13 repelling beads joined by 20 springs

Classical beads a to m move in three dimensions. Each of the springs ab, af, bc, bi, bm, cd, cj, de, dk, dl, ef, ej, fg, fm, gh, gj, hi, hk, hl, ij has the energy r²/2, and each of the 78 pairs of beads adds 1/r³, r being their distance. Springs can cross. Enclose the lowest energy E₀.

Bounds are rounded outwards (lower ones down, upper ones up), the best c down, and energies in other dimensions up. Unless stated otherwise, gaps come from the printed bounds.

For any w > 0, 1/r³ ≥ m(w) − wr²/2 with m = (5/2)(w/3)^(3/5), and equality at w = 3/r⁵. Giving each pair a weight w leaves Σ m(w) plus a quadratic form in the positions, with the matrix Ω = L − L(w), where L is the springs' graph Laplacian and L(w) that of the weights. So Ω ⪰ 0 proves E₀ ≥ Σ m(w).

Equal weights. The degrees are 2, 4, 3, 4, 3, 4, 3, 4, 3, 4, 2, 2, 2, and det(λ − L) = λ(λ − 2)⁴(λ − 3)(λ − 5)²(λ² − 6λ + 4)(λ³ − 13λ² + 50λ − 52). Its lowest nonzero root, 0.7639, must cover the eigenvalue 13w of L(w), so w = 0.05876 (rounded down) and E₀ ≥ 18.41.

Paths. There are 20, 34, 20, 4 pairs at graph distances D = 1, 2, 3, 4. Try w = c/D⁵. By Cauchy–Schwarz a pair's r² is at most D times the sum of r² along a shortest path, so it loads each spring there by c/D⁴, shared equally among such paths. The loads, divided by c, are
bc bi cd de ef fg gh hi: 1 + 4/16 + (39/10)/81 + 1/256 = 1.3021
ab af bm dk dl fm hk hl: 1 + 3/16 + (23/10)/81 + 1/256 = 1.2198
cj ej gj ij: 1 + 3/16 + (13/5)/81 = 1.2196
Loads up to 1 keep Ω ⪰ 0, so c ≈ 0.7680. The unrounded c gives m ≈ 1.1038, 0.1380, 0.0409, 0.0172 and E₀ ≥ 27.65. Testing Ω directly allows c = 0.8289, for 28.94.

Free weights. E is convex in the Gram matrix of the beads, so its minimum in 12 dimensions is easy to find, and its unrounded distances give the best w, here rounded down.
pairs | D | r | w | m | r in 3D
ab af bm dk dl fm hk hl | 1 | 1.376 | 0.607 | 0.9585 | 1.40
bc bi cd de ef fg gh hi | 1 | 1.418 | 0.522 | 0.8755 | 1.48
cj ej gj ij | 1 | 1.374 | 0.613 | 0.9641 | 1.27
ac ae ag ai ck cl cm ek el em gk gl gm ik il im | 2 | 2.314 | 0.0451 | 0.2015 | 2.08–2.67
am kl | 2 | 1.631 | 0.259 | 0.5750 | 1.54
bd bh df fh | 2 | 2.429 | 0.0354 | 0.1742 | 2.68
bf dh | 2 | 1.771 | 0.172 | 0.4498 | 1.85
bj dj fj hj | 2 | 1.769 | 0.173 | 0.4513 | 1.49
ce ci eg gi | 2 | 1.698 | 0.212 | 0.5099 | 1.80
cg ei | 2 | 2.401 | 0.0376 | 0.1806 | 2.54
ad ah bk bl dm fk fl hm | 3 | 2.966 | 0.013 | 0.0955 | 3.05–3.49
aj jk jl jm | 3 | 2.304 | 0.0462 | 0.2044 | 2.03
be bg cf ch dg di eh fi | 3 | 2.240 | 0.0532 | 0.2224 | 2.35
ak al km lm | 4 | 3.511 | 0.00562 | 0.0577 | 3.90
Ω has the diagonal 0.263, 1.194, 0.595, 1.194, 0.595, 1.194, 0.595, 1.194, 0.595, 0.671, 0.263, 0.263, 0.263, and exact elimination finds only the positive pivots 0.263, 0.607, 0.309, 0.553, 0.287, 0.07, 0.09, 0.03, 0.009, 0.002, 0.002, 0.001. So E₀ ≥ 32.29. Weights of 14 digits (0.01 s) give 32.32, and with the best of 150 descents in 3D,
32.32 ≤ E₀ ≤ 32.91.

Relative to the upper bound, the gap is 44% with equal weights, 16% with paths, 12% with the best c and 1.8% with free weights. The relaxed optimum spans 6 dimensions (numerically), with Σx² = 15.3, 4.45, 4.45, 2.06, 1.33, 1.33 along its principal axes. The trial has Σx² = 19.5, 6.14, 6.14. Of the gap, from unrounded values, 0.1% is the quadratic form Ω, and the tangents lose 99.9%, led by the rows of bj (29.1%), ac (25.8%) and cj (12.2%). The best energies found in 1D (88.83) and in 2D (39.77) obey the same bound.